Certified correlations of the spin-½ Heisenberg comb

Each cell n ∈ ℤ has spins aₙ and bₙ of length ½ (ħ = 1), and

H = Σₙ [aₙ·aₙ₊₁ + 2 aₙ·bₙ].

Bound the mean of O = bₙ·aₙ₊₁, averaged over n, in every ground state, and then other correlations.

Bounds, including those on probabilities, are rounded outwards (lower ones down, upper ones up). Widths and probabilities come from the printed bounds.

The spectrum of O runs from −0.75 to 0.25. A matrix-product state of bond dimension χ = 32 has energy at most U = −1.552151 per cell. A ground state of H is a trial state for H + tΣₙO, so if that operator's energy is at least L(t), then t⟨O⟩ ≥ L(t) − U.

For t = 1, that operator is the sum of the translates of

K = a₁·a₂ + 2 a₁·b₁ + b₁·a₂.

For total spin ½, with a₁ + b₁ of length 0 or 1, the matrix is [[−3/2, 0], [0, −1/2]]. The sectors of K begin at −1.5 for total spin ½ and 1 for 3/2. So ⟨O⟩ ≥ (−1.5 + 1.552151)/1 ≥ 0.052.

For t = −0.5, take

K = 0.5 a₁·a₂ + 0.5 a₂·a₃ + 0.25 a₁·b₁ + 1.75 a₂·b₂ − (1/3) b₁·a₂ − (1/6) b₂·a₃.

The sectors of K begin at −1.625 for total spin ½, −1.344 for 3/2 and 0.625 for 5/2. So ⟨O⟩ ≤ (−1.625 + 1.552151)/(−0.5) ≤ 0.146.

Averaged over translations, any state's density matrix on the consecutive sites b₁, a₂, b₂, a₃, b₃, a₄, b₄, a₅, b₅, a₆ (written b₁…a₆) has equal marginals on its first and last eight spins. Minimizing the energy over all such matrices, at round values of t picked with hindsight from the optimization below, gives:

t | L(t) | ⟨O⟩
−0.1 | −1.56206 | ≤ 0.0991
−0.05 | −1.55706 | ≤ 0.0982
−0.02 | −1.554131 | ≤ 0.0990
0.02 | −1.550333 | ≥ 0.0909
0.05 | −1.54756 | ≥ 0.0918
0.1 | −1.54309 | ≥ 0.0906

With t optimized for each side (in places only coarsely), and shown rounded, the interval closes as follows. Each row rests on separate certificates, which are not printed. Widths are fractions of the operator's spectral range.

best cluster tried of each length, by L(0) | L(0) | best t found (lower, upper) | ⟨O⟩ | width | time
a₁b₁a₂ | −1.617 | 0.82, −4.3 | 0.056 to 0.246 | 19% | 0.1 s
a₁…b₂ | −1.617 | 0.82, −4.8 | 0.056 to 0.246 | 19% | 0.3 s
a₁…a₃ | −1.5591 | 0.36, −0.43 | 0.075 to 0.146 | 7.1% | 0.04 s
b₁…a₄ | −1.5551 | 0.26, −0.29 | 0.079 to 0.123 | 4.4% | 0.06 s
a₁…a₄ | −1.5533 | 0.16, −0.17 | 0.085 to 0.112 | 2.7% | 0.09 s
a₁…b₄ | −1.5533 | 0.16, −0.17 | 0.085 to 0.112 | 2.7% | 0.1 s
a₁…a₅ | −1.55235 | 0.072, −0.074 | 0.090 to 0.101 | 1.1% | 0.3 s
b₁…a₆ | −1.552218 | 0.043, −0.0436 | 0.0918 to 0.0980 | 0.62% | 2 s

Without any U, b₁…a₆ allows −0.75 to 0.25; with U = −0.74999 (χ = 1), −0.439 to 0.25; with U = −1.517 (χ = 2), 0.018 to 0.160; with U = −1.55159 (χ = 4), 0.085 to 0.105.

The same method bounds other means. The last two columns, from the density matrix that gives L(0) and from the trial state, are uncertified.

operator | spectral range | proved on b₁…a₆ | width | at L(0) | trial state
aₙ·aₙ₊₁ | 1 | −0.1129 to −0.1048 | 0.81% | −0.1089 | −0.1086
aₙ·bₙ | 1 | −0.7237 to −0.7196 | 0.41% | −0.7217 | −0.7218
bₙ·aₙ₊₁ | 1 | 0.0918 to 0.0980 | 0.62% | 0.0949 | 0.0947
bₙ·aₙ₊₂ | 1 | −0.0248 to −0.0167 | 0.81% | −0.0207 | −0.0193
aₙ·aₙ₊₂ | 1 | 0.0165 to 0.0243 | 0.78% | 0.0204 | 0.0191
bₙ·aₙ₊₃ | 1 | 0.0009 to 0.016 | 1.5% | 0.011 | 0.004
aₙ·aₙ₊₃ | 1 | −0.016 to −0.003 | 1.3% | −0.010 | −0.004
bₙ·bₙ₊₃ | 1 | −0.016 to −0.001 | 1.5% | −0.011 | −0.004
bₙ·aₙ₊₄ | 1 | −0.041 to 0.005 | 4.6% | −0.033 | −0.001

These averages over n have consequences. The spins aₙ and bₙ are entangled for at least some n, as −0.7196 < −0.25, the limit for separable states, and form a singlet with mean probability 96.9 to 97.4%. The sign of ⟨bₙ·aₙ₊₄⟩ stays open.